Classical Heisenberg spins on the lattice of coupled ladders, with J₁, J₁′, J₂, J₄ and J₅

The infinite lattice of coupled ladders has sites (0,0), (3,0), repeated with periods (0,3) and (7,0), with metric R² = x² + y². Each site has a classical unit vector S in three dimensions, and H = Σ J Sᵢ·Sⱼ, counting each pair once, with couplings labelled by symmetry class.

class | R² | example | pairs per site
1 | 9 | (0,0) to (0,3) | 1
1′ | 9 | (0,0) to (3,0) | 1/2
2 | 16 | (−4,0) to (0,0) | 1/2
4 | 25 | (−4,0) to (0,3) | 1
5 | 36 | (0,0) to (0,6) | 1

Bound the ground-state energy per site, E₀, for (J₁, J₁′, J₂, J₄, J₅) = (−3, −2, 1, 1, 1), (3, −1, 1, 2, 1), (4, 2, 3, 2, 1) and (5, 2, 2, −2, 4).

Decimal bounds are rounded outwards (lower ones down, upper ones up). Gaps come from the printed bounds.

The Luttinger–Tisza method relaxes |S| = 1 on every site to ⟨|S|²⟩ = 1 on average. The energy is then a quadratic form in Fourier modes, so E₀ ≥ min λ(k), where λ is the lowest eigenvalue of Λ = ½ Σ J e^(ik·r), summed over the separations r from one sublattice to another. Here k·r = ux + vy, and the sublattices are those of (0,0) and (3,0). The nonzero upper entries are
Λ₁₁ = Λ₂₂ = J₁ cos 3v + J₅ cos 6v
Λ₁₂ = (1/2)J₁′ e^(3iu) + (1/2)J₂ e^(−4iu) + (1/2)J₄(e^(i(−4u+3v)) + e^(i(−4u−3v)))

Symmetric points of the zone, with some exact eigenvalues, are:
k₁ = (0°, 0°): (2J₁ − J₁′ − J₂ − 2J₄ + 2J₅)/2, (2J₁ + J₁′ + J₂ + 2J₄ + 2J₅)/2
k₂ = (25.7°, 0°): (2J₁ + J₁′ − J₂ − 2J₄ + 2J₅)/2, (2J₁ − J₁′ + J₂ + 2J₄ + 2J₅)/2
k₃ = (0°, 60°): (J₁′ + J₂ + 2J₅ − 2J₁ − 2J₄)/2, (2J₄ + 2J₅ − 2J₁ − J₁′ − J₂)/2
k₄ = (25.7°, 60°): (J₂ + 2J₅ − 2J₁ − J₁′ − 2J₄)/2, (J₁′ + 2J₄ + 2J₅ − 2J₁ − J₂)/2

For (−3, −2, 1, 1, 1), in terms of each class's mean C = ⟨Sᵢ·Sⱼ⟩, the energy per site is E = −3C₁ − C₁′ + (1/2)C₂ + C₄ + C₅ ≥ −13/2. A squared sum of the spins a, b, c, … of a cluster is never negative, and averaging it over the cluster's symmetry images constrains these means. Brackets give the classes of its pairs. Elaborate squares can do better than simple ones, but are listed only where they match the best bound from λ.
On the straight row a (0,−3), b (0,0), c (0,3) [ab, bc in class 1; ac in 5], ⟨|a − 2b + c|²⟩ = 6 − 8C₁ + 2C₅, so L₁ = 3 − 4C₁ + C₅ ≥ 0.
On the triangle a (0,−3), b (−4,0), c (0,3) [ab, bc in 4; ac in 5], ⟨|a + 2b + c|²⟩ = 6 + 8C₄ + 2C₅, so L₂ = 3 + 4C₄ + C₅ ≥ 0. So E + 9/2 = (3/4)L₁ + (1/4)L₂ + (1 − C₁′) + (1/2)(1 + C₂) ≥ 0.
In floating point, λ = −5/2, −9/2, 5/2, 7/2 at the symmetric points. The least found is −9/2, at k₂.
Nearly collinear spins at azimuth k·r + φ on the site at r (one φ for each sublattice), with k = (25.7°, 0°), φ = (0°, −77.1°), all at polar angle 90° (as whenever none is given), have C = (1, 1, −0.999998, −0.999998, 1) and E ≤ −4.4999. So −9/2 ≤ E₀ ≤ −4.4999. Relative to the size of the upper bound, the gaps were 44% (bonds) and 0.0022% (squares, at the level of rounding). The lower bound used only ⟨|S|²⟩ = 1, so it holds for every mode. The uniform mode has eigenvalue −3/2, so at magnetization M, E ≥ −9/2 + 3M², and a field h ≥ 6, which adds −hM, saturates the spins.

For (3, −1, 1, 2, 1), E = 3C₁ − (1/2)C₁′ + (1/2)C₂ + 2C₄ + C₅ ≥ −7.
On the sites of L₁, ⟨|a + 2b + c|²⟩ = 6 + 8C₁ + 2C₅, so L₃ = 3 + 4C₁ + C₅ ≥ 0.
On the rectangle a (−4,0), b (0,0), c (−4,3), d (0,3) [ac, bd in 1; ab, cd in 2; ad, bc in 4], ⟨|a + b + c + d|²⟩ = 4 + 4C₁ + 4C₂ + 4C₄, so L₄ = 1 + C₁ + C₂ + C₄ ≥ 0. So E + 4 = (3/8)L₂ + (5/8)L₃ + (1/2)L₄ + (1/2)(1 − C₁′) ≥ 0.
Here λ = 2, 1, −4, −3 at the symmetric points. The least found is −4, at k₃.
Collinear spins with k = (0°, 60°), φ = (0°, 0°) have C = (−1, 1, 1, −1, 1) and E = −4. So E₀ = −4. The gaps were 75% (bonds) and 0 (squares).

For (4, 2, 3, 2, 1), E = 4C₁ + C₁′ + (3/2)C₂ + 2C₄ + C₅ ≥ −19/2.
On a (0,−3), b (−4,0), c (0,0), d (0,3) [ac, cd in 1; bc in 2; ab, bd in 4; ad in 5], ⟨|a + b + c + d|²⟩ = 4 + 4C₁ + 2C₂ + 4C₄ + 2C₅, so L₅ = 2 + 2C₁ + C₂ + 2C₄ + C₅ ≥ 0. So E + 9/2 = (1/2)L₃ + L₄ + (1/2)L₅ + (1 + C₁′) ≥ 0.
Here λ = 1/2, 5/2, −7/2, −9/2 at the symmetric points. The least found is −9/2, at k₄.
Nearly collinear spins with k = (25.7°, 60°), φ = (0°, 102.9°) have C = (−1, −1, 0.999998, −0.999998, 1) and E ≤ −4.4999. So −9/2 ≤ E₀ ≤ −4.4999. The gaps were 111% (bonds) and 0.0022% (squares, at the level of rounding).

For (5, 2, 2, −2, 4), E = 5C₁ + C₁′ + C₂ − 2C₄ + 4C₅ ≥ −13.
On the sites of L₁, L₆ = ⟨|a + b + c|²⟩ = 3 + 4C₁ + 2C₅ ≥ 0.
On the sites of L₂, L₇ = ⟨|a − b + c|²⟩ = 3 − 4C₄ + 2C₅ ≥ 0. So E + 31/4 = (5/4)L₆ + (1/2)L₇ + (1 + C₁′) + (1 + C₂) + (1/2)(1 + C₅) ≥ 0.
Here λ = 9, 7, −5, −3 at the symmetric points. The least found is −7.5313, at k = (0°, 38.6°). A grid of N steps along each reciprocal period misses at most B(2π/N)²/8, where B sums bounds on Λ's second derivatives in those phases. With B = 1184/49, the grids N = 8, 64, 8192 (refined only where needed, in interval arithmetic) have the least λ = −6.9497, −7.5221, −7.5312, and so prove E₀ ≥ −8.9, −7.552, −7.5313.
Coplanar spins with k = (0°, 38.6°), φ = (0°, 180°) have C = (−0.43523, −1, −1, 0.43523, −0.62115) and E ≤ −7.5312. So −7.5313 ≤ E₀ ≤ −7.5312. The gaps were 73% (bonds), 2.9% (squares) and 0.0013% (Luttinger–Tisza, all from the grid and rounding).